Pair binding on a seven-site cluster with eight bonds in the repulsive Hubbard model, over a range of U

The seven sites have one orbital each, and the eight bonds are 1–2–3–4, 5–6–7, 1–3, 3–5 and 5–7. The Hamiltonian is H = −t Σ hᵢⱼ + U Σ nᵢ↑nᵢ↓, where hᵢⱼ = Σσ (c†ᵢσ cⱼσ + h.c.) hops along a bond. Here t = 1, so energies are in units of t.

E(N) is the lowest energy of this finite model with N electrons, and Δ = E(12) + E(10) − 2E(11) is negative when a pair binds. What is its sign throughout 6 ≤ U ≤ 12?

Lower bounds are rounded down, intervals where Δ's sign is proved are rounded inwards, and those that contain a change of sign outwards. Percentages come from the printed intervals.

The one-electron levels are −2.527, −1.786, −0.331, 0.682, 1 (twice) and 1.962, so 11 free electrons leave an open shell, with three in the two orbitals at 1. Values on a grid prove nothing in between, but each E is a minimum of functions linear in U, and so is concave. It therefore lies above the chord through any two lower bounds, between their points, and below the straight line ⟨H(U)⟩ of any one trial state, whose slope is that state's number of doubly occupied sites. The lower bounds below come from verified Cholesky factorizations (the numbers of multiplets are 441 for N = 10, 147 for N = 11 and 49 for N = 12; 0.2 s in all), and the lines from the lowest state at each point, rounded upwards.

U | E(10) ≥ | line above E(10) | E(11) ≥ | line above E(11) | E(12) ≥ | line above E(12)
6 | 12.9968 | −5.2979 + 3.0492U | 19.9407 | −4.3712 + 4.052U | 26.8772 | −3.4338 + 5.0519U
7 | 16.0401 | −5.2276 + 3.0383U | 23.9869 | −4.3 + 4.041U | 31.9237 | −3.3677 + 5.0417U
8 | 19.0743 | −5.1697 + 3.0306U | 28.0236 | −4.2399 + 4.033U | 36.9613 | −3.311 + 5.0341U
8.5 | 20.5888 | −5.1445 + 3.0275U | 30.0379 | −3.962 + 4.0001U | 39.4776 | −3.2857 + 5.031U
12 | 31.1593 | −5.0173 + 3.0148U | 44.0379 | −3.962 + 4.0001U | 57.0379 | −2.962 + 5.0001U

The lines above the mean of E(10) and E(12) from U = 7 and 8 meet at U ≈ 7.490196, at a height of 25.9627. The rival chord, under E(11), is at 25.9657 there and clears both ends too, so Δ < 0 on that whole interval. Between U = 8.5 and 12, the chord under E(11) minus the line −4.2151 + 4.02925U above the mean of E(10) and E(12) goes from 0.004375 to −0.0980, which gives Δ < 0 from 8.5 up to 8.64. Between U = 12 and 8.5, the chord under the mean of E(10) and E(12) minus the line −3.962 + 4.0001U above E(11) goes from 0.0594 to −0.00565, which gives Δ > 0 from 12 down to 8.81. The points were chosen one at a time, each near the middle of a long stretch that was still open. Using every interval's chords and the lines from its two ends, they decide this much:

point added | proved | share of the range left open
6 and 12 | Δ < 0 on (6, 6.09); Δ > 0 on (9.79, 12) | 62%
8 | Δ < 0 on (6, 6.35) and (7.44, 8.17); Δ > 0 on (9.05, 12) | 33%
7 | Δ < 0 on (6, 8.17); Δ > 0 on (9.05, 12) | 15%
8.5 | Δ < 0 on (6, 8.64); Δ > 0 on (8.81, 12) | 2.8%

Δ changes sign somewhere in 8.64 ≤ U ≤ 8.81. Repulsion alone thus binds a pair here: at U = 8, two copies of the cluster gain at least 0.0103 (in units of t) by holding 10 and 12 electrons instead of 11 each.